BeHe₃⁹⁺ as an irregular planar cluster: a two-sided bound from Temple's inequality, with the next level bounded by Sturmians

An electron moves around these fixed nuclei, with positions (x, y, z) in bohr:
  1: charge 4 at (−0.02, 0.12, 0)
  2: charge 2 at (−0.51, −0.23, 0)
  3: charge 2 at (0.03, −0.53, 0)
  4: charge 2 at (0.65, −0.2, 0)
E is the ground-state energy. In atomic units, without the constant repulsion between the nuclei, H = −∇²/2 + V, where V is the sum over the nuclei of −(charge)/(distance from the nucleus). Write Δ for ∇².
A variational calculation with many Gaussians gives E ≈ −17.549 (computed). It guides the search, but the proof does not rely on it. The task is to bound E from both sides, without a basis set. Proved bounds are rounded outwards at each step, and the window comes from the printed bounds.

Let E₁ be the next level among states that are even in z, as the lowest one is. On these states (H − E)(H − E₁) ≥ 0, as no level lies between. For a trial state with mean ⟨H⟩ < E₁ and variance σ² = ⟨H²⟩ − ⟨H⟩², that gives
  ⟨H⟩ − σ²/(E₁ − ⟨H⟩) ≤ E ≤ ⟨H⟩ (Temple's inequality).
E₁ may be replaced by a proved lower bound that is still above ⟨H⟩, but not by a variational estimate, which is too high. So first bound E₁ from below.

Let T = (k² − ∇²)/2. By the Birman–Schwinger principle, H has as many levels below −k²/2 as −kT⁻¹V has eigenvalues above k. For one nucleus of charge Z, that operator's eigenvalues are Z/n, and its eigenfunctions are the Sturmians of shell n, which are hydrogen-like orbitals that all have the exponent k. Keep the shells n ≤ N on each nucleus, and raise its other eigenvalues to Z/(N + 1). In the inner product ⟨f|T|g⟩, that gives
  −kT⁻¹V ≤ C + F,
where the number C is the sum of Z/(N + 1) over the nuclei, and F is the sum of Z(1/n − 1/(N + 1)) times the projection on each shell that is kept. F has finite rank, so its eigenvalues are those of a small matrix of the Sturmians' overlaps. These are polynomials times exponentials, such as (1 + kR) exp(−kR) for two 1s Sturmians a distance R apart. If C plus F's second largest eigenvalue on these states is at most k, then E₁ ≥ −k²/2. Here are the smallest such k, rounded up, as shells are added:
  N | size of the matrix | C | k | F's two largest eigenvalues | −k²/2, rounded down
  1 | 4 | 5.000 | 6.09 | 2.057, 1.081 | −18.6
  2 | 16 | 3.333 | 5.1 | 3.151, 1.766 | −13.1
  3 | 40 | 2.500 | 4.84 | 3.967, 2.338 | −11.8
At k = 4.84, the condition was verified in interval arithmetic, which proves E₁ ≥ −11.8.

Terms that are alike share a coefficient, and are written as sums:
  Σ is over all the nuclei
  Σ_A is over nucleus 1
  Σ_B is over nucleus 2
  Σ_D is over nucleus 4
  Σ_K is over the pair (1, 2), 0.60 apart
  Σ_L is over the pair (2, 3), 0.62 apart
  Σ_M is over the pair (1, 3), 0.65 apart
  Σ_N is over the pair (3, 4), 0.70 apart
  Σ_O is over the pair (1, 4), 0.74 apart
  Σ_T is over the triple (1, 2, 3)
Inside a sum, a, b and d are the electron's distances from the first, second and third nucleus. So |∇a| = 1 and Δa = 2/a, and c = ∇a·∇b is the cosine of the angle between the directions to the two nuclei. Also r² = x² + y² + z².

Now take ψ = P, with P a combination of Slater-like functions, so that Hψ = VP − ΔP/2. The variance is the mean square of Hψ/ψ − ⟨H⟩, the deviation of the local energy. The tables of regions show where that is large, but do not steer the search. Each round scans a fixed list of functions, with exponents and constants sized from the variational calculation, skipping any that are nearly combinations of those in use. Of the candidates that do not raise ⟨H⟩ too far, it keeps the one that gives the least σ². The others shown are sampled afterwards, favouring a low σ² or ⟨H⟩ but leaving out near-ties with the one kept. These rounds are only computed, and the last state is then treated rigorously.

Using the computed E, draw an exponent at random near 0.9√(−2E), and round it. Start with equal orbitals on all the nuclei, P = Σ(exp(−5.3a)).
Then ⟨H⟩ ≈ −14.36 and σ² ≈ 150. Temple's correction is about 150/2.6 ≈ 58.

Round 1. The variance comes from these regions:
  region | probability | share of σ² | mean deviation there
  within 0.2 of nucleus 1 | 8% | 2% | −3
  within 0.2 of nucleus 2 | 7% | 27% | 13
  within 0.2 of nucleus 3 | 8% | 26% | 12
  within 0.2 of nucleus 4 | 6% | 32% | 17
  in between | 63% | 12% | −4
  over 0.5 from every nucleus | 8% | 1% | −3.7
Some of the candidates have these Laplacians:
  f = Σ_O((b² − a²) exp(−10b)), Δf = Σ_O((20a²/b − 60b − 100a² + 40ac + 100b²) exp(−10b)).
  f = Σ_M(exp(−4.24a − 1.06b)), Δf = Σ_M((−8.48/a − 2.12/b + 1.1236(17 + 8c)) exp(−4.24a − 1.06b)).
  f = Σ_B(exp(−15a)), Δf = Σ_B((225 − 30/a) exp(−15a)).
With the coefficients that minimize σ² for each of the 90 candidates, the results include:
  function | its coefficient | ⟨H⟩ | σ²
  Σ_O((b² − a²) exp(−10b)) | 0.85 | −14.86 | 115
  Σ_T((a + b + d) exp(−1.8a − 1.8b − 1.8d)) | 15 | −16.00 | 16.6
  Σ_M(exp(−4.24a − 1.06b)) | 31 | −17.38 | 5.02
  Σ_B(exp(−15a)) | −0.32 | −14.56 | 122
Keep Σ_M(exp(−4.24a − 1.06b)). Rounded, P = Σ(exp(−5.3a)) + 30 Σ_M(exp(−4.24a − 1.06b)).
Then ⟨H⟩ ≈ −17.38 and σ² ≈ 5.0. Temple's correction is about 5.0/5.6 ≈ 0.89.

Round 2. The variance comes from these regions:
  region | probability | share of σ² | mean deviation there
  within 0.2 of nucleus 1 | 24% | 55% | 2.1
  within 0.2 of nucleus 2 | 1% | 5% | −4.4
  within 0.2 of nucleus 3 | 2% | 2% | −0.3
  within 0.2 of nucleus 4 | under 0.5% | 4% | within ±0.5
  in between | 65% | 33% | −0.6
  over 0.5 from every nucleus | 8% | 1% | −0.8
Some of the candidates have these Laplacians:
  f = Σ_M(a² exp(−5.3b)), Δf = Σ_M((6 − 10.6a²/b + 28.09a² − 21.2ac) exp(−5.3b)).
  f = Σ_L((a + b) exp(−2.65a − 2.65b)), Δf = Σ_L((2/a − 5.3(a + b)/a + 2/b − 5.3(a + b)/b − 10.6(1 + c) + 14.045(1 + c)(a + b)) exp(−2.65a − 2.65b)).
  f = Σ_B(a² exp(−10a)), Δf = Σ_B((6 − 60a + 100a²) exp(−10a)).
  f = Σ_D(exp(−10a)), Δf = Σ_D((100 − 20/a) exp(−10a)).
  f = Σ_A(exp(−10a)), Δf = Σ_A((100 − 20/a) exp(−10a)).
With the coefficients that minimize σ² for each of the 89 candidates, the results include:
  function | its coefficient | ⟨H⟩ | σ²
  Σ_M(a² exp(−5.3b)) | no gain (meaning under about 1%)
  Σ_L((a + b) exp(−2.65a − 2.65b)) | 11 | −17.428 | 2.63
  Σ_B(a² exp(−10a)) | 27 | −17.414 | 4.76
  Σ_T((a + b + d) exp(−1.8a − 1.8b − 1.8d)) | 9.7 | −17.481 | 1.58
  Σ_D(exp(−10a)) | −0.32 | −17.398 | 4.78
  Σ_A(exp(−10a)) | −1.0 | −17.410 | 3.71
Keep Σ_T((a + b + d) exp(−1.8a − 1.8b − 1.8d)). Rounded, P = Σ(exp(−5.3a)) + 24 Σ_M(exp(−4.24a − 1.06b)) + 10 Σ_T((a + b + d) exp(−1.8a − 1.8b − 1.8d)).
Then ⟨H⟩ ≈ −17.48 and σ² ≈ 1.6. Temple's correction is about 1.6/5.7 ≈ 0.28.

Round 3. The variance comes from these regions:
  region | probability | share of σ² | mean deviation there
  within 0.2 of nucleus 1 | 18% | 24% | −0.1
  within 0.2 of nucleus 2 | 2% | 8% | −1.7
  within 0.2 of nucleus 3 | 3% | under 0.5% | 0.12
  within 0.2 of nucleus 4 | under 0.5% | 9% | within ±0.5
  in between | 67% | 48% | −0.1
  over 0.5 from every nucleus | 10% | 11% | 0.9
Some of the candidates have these Laplacians:
  f = Σ_O(ab exp(−5a − 5b)), Δf = Σ_O((2a/b + 2b/a − 10a(2 + c) − 10b(2 + c) + 2c + 50ab(1 + c)) exp(−5a − 5b)).
  f = z² exp(−5.3√(0.3 + r²))/(0.3 + r²), Δf = (2/(0.3 + r²) − 37.1z²/((0.3 + r²)√(0.3 + r²)) − 14z²/(0.3 + r²)² + 28.09r²z²/(0.3 + r²)² + 26.5r²z²/((0.3 + r²)²√(0.3 + r²)) + 8r²z²/(0.3 + r²)³) exp(−5.3√(0.3 + r²)).
  f = x² exp(−5.3√(0.1 + r²))/(0.1 + r²), Δf = (2/(0.1 + r²) − 37.1x²/((0.1 + r²)√(0.1 + r²)) − 14x²/(0.1 + r²)² + 28.09r²x²/(0.1 + r²)² + 26.5r²x²/((0.1 + r²)²√(0.1 + r²)) + 8r²x²/(0.1 + r²)³) exp(−5.3√(0.1 + r²)).
  f = Σ_N(ab exp(−5a − 5b)), Δf = Σ_N((2a/b + 2b/a − 10a(2 + c) − 10b(2 + c) + 2c + 50ab(1 + c)) exp(−5a − 5b)).
  f = Σ_M(b² exp(−5.3a)), Δf = Σ_M((6 − 10.6b²/a + 28.09b² − 21.2bc) exp(−5.3a)).
With the coefficients that minimize σ² for each of the 88 candidates, the results include:
  function | its coefficient | ⟨H⟩ | σ²
  Σ_O(ab exp(−5a − 5b)) | 98 | −17.505 | 1.27
  z² exp(−5.3√(0.3 + r²))/(0.3 + r²) | −10 | −17.481 | 1.54
  x² exp(−5.3√(0.1 + r²))/(0.1 + r²) | 6.0 | −17.504 | 1.24
  Σ_N(ab exp(−5a − 5b)) | 73 | −17.483 | 1.34
  Σ_M(b² exp(−5.3a)) | 3.0 | −17.492 | 1.21
Keep Σ_M(b² exp(−5.3a)). Rounded, P = Σ(exp(−5.3a)) + 25 Σ_M(exp(−4.24a − 1.06b)) + 10 Σ_T((a + b + d) exp(−1.8a − 1.8b − 1.8d)) + 3 Σ_M(b² exp(−5.3a)).
Then ⟨H⟩ ≈ −17.50 and σ² ≈ 1.2. Temple's correction is about 1.2/5.7 ≈ 0.21.

Round 4. The variance comes from these regions:
  region | probability | share of σ² | mean deviation there
  within 0.2 of nucleus 1 | 19% | 13% | 0.1
  within 0.2 of nucleus 2 | 2% | 12% | −2.1
  within 0.2 of nucleus 3 | 2% | under 0.5% | −0.08
  within 0.2 of nucleus 4 | under 0.5% | 9% | −1
  in between | 66% | 48% | −0.2
  over 0.5 from every nucleus | 11% | 18% | 1.2
Some of the candidates have these Laplacians:
  f = Σ_K(ab exp(−7.5a − 7.5b)), Δf = Σ_K((2a/b + 2b/a − 15a(2 + c) − 15b(2 + c) + 2c + 112.5ab(1 + c)) exp(−7.5a − 7.5b)).
With the coefficients that minimize σ² for each of the 87 candidates, the results include:
  function | its coefficient | ⟨H⟩ | σ²
  Σ_K(ab exp(−7.5a − 7.5b)) | 280 | −17.506 | 1.03
  z² exp(−5.3√(0.3 + r²))/(0.3 + r²) | −14 | −17.493 | 1.14
  x² exp(−5.3√(0.1 + r²))/(0.1 + r²) | 6.4 | −17.514 | 0.878
  Σ_O(ab exp(−5a − 5b)) | 130 | −17.517 | 0.772
  Σ_B(a² exp(−10a)) | −8.7 | −17.491 | 1.19
  Σ_T(abd exp(−1.8a − 1.8b − 1.8d)) | −28 | −17.502 | 0.934
Keep Σ_O(ab exp(−5a − 5b)). Rounded, P = Σ(exp(−5.3a)) + 20 Σ_M(exp(−4.24a − 1.06b)) + 7 Σ_T((a + b + d) exp(−1.8a − 1.8b − 1.8d)) + 3 Σ_M(b² exp(−5.3a)) + 130 Σ_O(ab exp(−5a − 5b)).
Then ⟨H⟩ ≈ −17.52 and σ² ≈ 0.78. Temple's correction is about 0.78/5.7 ≈ 0.14.

Round 5. The variance comes from these regions:
  region | probability | share of σ² | mean deviation there
  within 0.2 of nucleus 1 | 19% | 6% | −0.18
  within 0.2 of nucleus 2 | 2% | 14% | −1.6
  within 0.2 of nucleus 3 | 2% | 4% | 0.1
  within 0.2 of nucleus 4 | 1% | 7% | −0.2
  in between | 66% | 49% | −0.1
  over 0.5 from every nucleus | 10% | 20% | 1.0
Some of the candidates have these Laplacians:
  f = Σ_K(exp(−5.3a − 2.65b)), Δf = Σ_K((−10.6/a − 5.3/b + 7.0225(5 + 4c)) exp(−5.3a − 2.65b)).
  f = Σ_K(exp(−2.65a − 2.65b)), Δf = Σ_K((−5.3/a − 5.3/b + 14.045(1 + c)) exp(−2.65a − 2.65b)).
  f = Σ_M((a² − b²) exp(−15a)), Δf = Σ_M((−90a + 30b²/a + 225a² − 225b² + 60bc) exp(−15a)).
With the coefficients that minimize σ² for each of the 86 candidates, the results include:
  function | its coefficient | ⟨H⟩ | σ²
  Σ_K(exp(−5.3a − 2.65b)) | 5.2 | −17.524 | 0.599
  Σ_K(exp(−2.65a − 2.65b)) | 4.9 | −17.524 | 0.464
  Σ_T(abd exp(−1.8a − 1.8b − 1.8d)) | −19 | −17.529 | 0.591
  Σ_B(a² exp(−10a)) | no gain
  Σ_M((a² − b²) exp(−15a)) | no gain
Keep Σ_K(exp(−2.65a − 2.65b)). Rounded, P = Σ(exp(−5.3a)) + 24 Σ_M(exp(−4.24a − 1.06b)) + 6 Σ_T((a + b + d) exp(−1.8a − 1.8b − 1.8d)) + 4 Σ_M(b² exp(−5.3a)) + 130 Σ_O(ab exp(−5a − 5b)) + 5 Σ_K(exp(−2.65a − 2.65b)).
Then ⟨H⟩ ≈ −17.523 and σ² ≈ 0.47. Temple's correction is about 0.47/5.7 ≈ 0.082.
One more round still finds a gain, but only five rounds were planned, so stop here.

For the last state kept, integration with interval arithmetic on boxes, with separate bounds at the nuclei and far away, gives −17.5279 ≤ ⟨H⟩ ≤ −17.5175 and σ² ≤ 0.473. Temple's correction is at most 0.473/5.71 ≤ 0.0829, which proves −17.6108 ≤ E ≤ −17.5175, a window of 0.093.